Closed walks for free fermions on an open ladder of four rungs

Each site has one fermion mode, and the number of particles is free. Enclose the lowest eigenvalue E₀ of
  (a) H = (−c₁†c₂ − c₁†c₃ − c₂†c₄ − c₃†c₄ − c₃†c₅ − c₄†c₆ − c₅†c₆ − c₅†c₇ − c₆†c₈ − c₇†c₈ + h.c.) + c₁†c₁ + c₂†c₂ − c₃†c₃ − c₄†c₄ − c₅†c₅ − c₆†c₆ + c₇†c₇ + c₈†c₈
  (b) H = (−2c₁†c₂ − 2c₁†c₃ − 2c₂†c₄ − 2c₃†c₄ − c₃†c₅ − c₄†c₆ − 2c₅†c₆ − 2c₅†c₇ − 2c₆†c₈ − 2c₇†c₈ + h.c.) − c₁†c₁ − c₂†c₂ + c₃†c₃ + c₄†c₄ + c₅†c₅ + c₆†c₆ − c₇†c₇ − c₈†c₈

Bounds, including intermediate ones, are rounded outwards (lower ones down, upper ones up). Percentages come from the rounded numbers as printed.

(a) Let T be the one-particle matrix. Filling its negative levels gives E₀ = (tr T − S)/2, with S = tr |T|. S is bounded through the traces of powers of T, which are sums over closed walks. Here tr T = 0. Applied to each site's unit vector, T, T² and T³ give
  site 1 (and 2, 7, 8, in another order): (1, −1, −1, 0, 0, 0, 0, 0), (3, −2, 0, 2, 1, 0, 0, 0), (5, −7, −6, 0, −1, −3, −1, 0)
  site 3 (and 4, 5, 6): (−1, 0, −1, −1, −1, 0, 0, 0), (0, 2, 4, 2, 2, 2, 1, 0), (−6, 0, −8, −10, −9, −6, −1, −3)
Their squared norms add up to tr T² = 4·3 + 4·4 = 28, tr T⁴ = 4·18 + 4·33 = 204 and tr T⁶ = 4·121 + 4·327 = 1792. By Hölder's inequality, √((tr T²)³/tr T⁴) ≤ S ≤ √(n tr T²) for n sites. That is √(28³/204) ≤ S ≤ √(8·28), or 10.3734 ≤ S ≤ 14.9667.

By the rows' sums of absolute values, every level has a size x between 0 and 4. Sum over the levels a polynomial that is nonnegative there, and whose only odd power is x:
  (2x − 3)²(4 − x)(x + 7) = −4x⁴ + 139x² − 363x + 252, so S ≤ (−4·204 + 139·28 + 252·8)/363 = 5092/363 ≤ 14.0276
  (x² − 4x + 3)²(x² + 8x + 19) = x⁶ − 23x⁴ + 235x² − 384x + 171, so S ≤ (1792 − 23·204 + 235·28 + 171·8)/384 = 631/48 ≤ 13.1459
  x(2x − 5)²(4 − x)(36x² + 324x + 845) = −144x⁶ + 4504x⁴ − 56325x² + 84500x, so S ≥ (144·1792 − 4504·204 + 56325·28)/84500 ≥ 10.8441
Finally, E₀ = −S/2.

Hence −6.5730 ≤ E₀ ≤ −5.4220, a gap of 21% of the upper bound's depth below the spectrum's mean (at 0). Numerically (uncertified) E₀ ≈ −6.2236, so the upper bound has 70% of the slack.

(b) Here tr T = 0. Applied to each site's unit vector, T, T² and T³ give
  site 1 (and 2, 7, 8): (−1, −2, −2, 0, 0, 0, 0, 0), (9, 4, 0, 8, 2, 0, 0, 0), (−17, −38, −36, 0, 2, −12, −4, 0)
  site 3 (and 4, 5, 6): (−2, 0, 1, −2, −1, 0, 0, 0), (0, 8, 10, −4, −2, 4, 2, 0), (−36, 0, 20, −44, −24, 12, 2, −12)
So tr T² = 4·9 + 4·10 = 76, tr T⁴ = 4·165 + 4·204 = 1476 and tr T⁶ = 4·3193 + 4·4500 = 30772. By Hölder's inequality, √(76³/1476) ≤ S ≤ √(8·76), or 17.2455 ≤ S ≤ 24.6577.

Now x ≤ 6:
  (2x − 5)²(6 − x)(x + 11) = −4x⁴ + 339x² − 1445x + 1650, so S ≤ (−4·1476 + 339·76 + 1650·8)/1445 = 6612/289 ≤ 22.8789
  (x² − 6x + 6)²(x² + 12x + 42) = x⁶ − 54x⁴ + 1188x² − 2592x + 1512, so S ≤ (30772 − 54·1476 + 1188·76 + 1512·8)/2592 ≤ 20.6220
  x(x − 4)²(6 − x)(7x² + 98x + 400) = −7x⁶ + 524x⁴ − 16192x² + 38400x, so S ≥ (7·30772 − 524·1476 + 16192·76)/38400 ≥ 17.5148
Finally, E₀ = −S/2.

Hence −10.3110 ≤ E₀ ≤ −8.7574, a gap of 18% of the upper bound's depth below the spectrum's mean (at 0). Numerically E₀ ≈ −9.5616, so the upper bound has 52% of the slack.